Grand potential of free fermions on a two-dimensional net with coordination 5 and 7 at T = 1

The infinite net has sites A and B in each cell (r₁,r₂). The bonds are A–A(0,1), A–B, A–B(1,0), A–B(0,−1), A–B(0,1), A–B(1,−1) and their translates, where a bare letter means cell 0. Spinless fermions hop with the one-particle matrix h, whose elements are −1 on every bond, with site energies −1 on A and 1 on B measured from the chemical potential. With Boltzmann's constant 1, bound W = −T ln 2 − Ω, where Ω is the grand potential per site.

Bounds are rounded outwards (lower ones down, upper ones up), and the gaps between them come from the printed numbers. The factor by which the site weights grow is rounded up to a multiple of 1/2.

Over h's eigenvalues ε, Ω = ⟨ε⟩/2 − T⟨ln 2cosh(ε/2T)⟩. So W is the mean of g(x) = ln cosh((1/2)√x) over the spectrum of x = h². As a sum of T ln(1 + x/ν²) over Matsubara frequencies ν, g has derivatives of alternating sign. The absolute entries of h map the site weights (5, 4) to (35, 29), at most 15/2 times as much, so x ≤ 225/4.

Summing the squares in a row of hᵏ gives the diagonal of h²ᵏ.
At A, h²: 8×1² = 8; h⁴: 8² + 2×5² + 7×2² + 12×1² = 154; h⁶: 24² + 2×21² + 20² + 4×17² + 2×10² + 2×9² + 4×8² + 2×7² + 6×5² + 4² + 8×3² + 6×2² + 4×1² = 3996.
At B, h²: 6×1² = 6; h⁴: 6² + 2×3² + 5×2² + 14×1² = 88; h⁶: 20² + 4×17² + 2×9² + 2×7² + 2×5² + 4² + 8×3² + 4×2² + 18×1² = 1988.

For k = 0, 1, …, the moments mₖ = ⟨xᵏ⟩ begin 1, 7, 121, 2992, 87505, 2798582, 94345192, 3289166062. The means of (225/4 − x)xᵏ begin 197/4, 1091/4, 15257/4, 80795, 8494297/4, 126150091/2.

A Gauss, Radau or Lobatto rule replaces the spectrum by a few weighted nodes with the same moments up to order K, fixing none, one or both ends of x's range as nodes. The others are the roots of a polynomial that is orthogonal under the weight which vanishes at those ends. The rule integrates a Hermite interpolant of g, whose remainder has one sign, so rules with a node at 0 give lower bounds and the others upper bounds.
K = 1: Lobatto gives (197/225) g(0) + (28/225) g(225/4), so W ≥ 0.380.
   Gauss gives g(7), so W ≤ 0.699.
K = 2: Radau gives (72/121) g(0) + (49/121) g(121/7), so W ≥ 0.567.
   Radau gives 0.9712 g(1091/197) + 0.02883 g(225/4) ≈ 0.558 + 0.088, so W ≤ 0.646.
K = 3: Lobatto gives 0.5288 g(0) + 0.46146 g(13.984) + 0.009720 g(225/4) ≈ 0 + 0.5538 + 0.0297, so W ≥ 0.583.
   Gauss, from the roots of 24x² − 715x + 2101, gives 0.8406 g(3.305) + 0.1594 g(26.49) ≈ 0.308 + 0.301, so W ≤ 0.609.
K = 4: Radau, from the roots of 191x² − 7591x + 49577, gives 0.39436 g(0) + 0.519245 g(8.2390) + 0.0863983 g(31.504) ≈ 0 + 0.4139 + 0.1829, so W ≥ 0.5968.
   Radau, from the roots of 605116x² − 15673691x + 39937777, gives 0.8003 g(2.865) + 0.1965 g(23.04) + 0.003207 g(225/4) ≈ 0.2578 + 0.3370 + 0.0098, so W ≤ 0.6046.
K = 5: Lobatto, from the roots of x² − 36.19x + 209.9, gives 0.3626 g(0) + 0.5292 g(7.254) + 0.1071 g(28.94) + 0.001090 g(225/4) ≈ 0 + 0.3805 + 0.2143 + 0.0033, so W ≥ 0.5981.
   Gauss, from the roots of 4389x³ − 222165x² + 2561218x − 4178449, gives 0.6765 g(1.948) + 0.26948 g(14.164) + 0.05406 g(34.51) ≈ 0.1529 + 0.3265 + 0.1215, so W ≤ 0.6009.

Gaps are relative to the last row's midpoint, W ≈ 0.600, and some odd K are skipped.
K | W ≥ | W ≤ | gap/W
6 | 0.59960 | 0.60044 | 0.14%
7 | 0.59973 | 0.60003 | 0.050%
8 | 0.59987 | 0.59998 | 0.018%
10 | 0.599900 | 0.599914 | 0.0023%
12 | 0.5999041 | 0.5999058 | 0.00028%
13 | 0.59990435 | 0.59990491 | 9.3×10⁻⁵%
These rules and 20 exact moments took 0.1 s. The high-temperature series begins 7/8 − 121/192 + 187/180 − 297517/129024 ≈ −1.022, with growing terms from the second on. At K = 8, knowing only x ≤ 225/2 gives W ≤ 0.60001, and having no ceiling W ≤ 0.60003, which multiply the gap by 1.3 and 1.5.

Now reverse the hopping's sign on the bonds A–A(0,1) and A–B and their translates.
At A, h²: 8×1² = 8; h⁴: 8² + 2×3² + 3×2² + 12×1² = 106; h⁶: 2×19² + 16² + 2×13² + 12² + 2×7² + 2×6² + 6×3² + 10×2² + 16×1² = 1740.
At B, h²: 6×1² = 6; h⁴: 6² + 2² + 16×1² = 56; h⁶: 2×13² + 12² + 2×7² + 2×5² + 4² + 4×3² + 2×2² + 26×1² = 716.
The moments become 1, 7, 81, 1228, 21393, 400122, …, first differing at m₂. With the same K for both models, it takes K = 3 to prove that this lowers Ω, by W ≥ 0.636 against the old bound, W ≤ 0.609.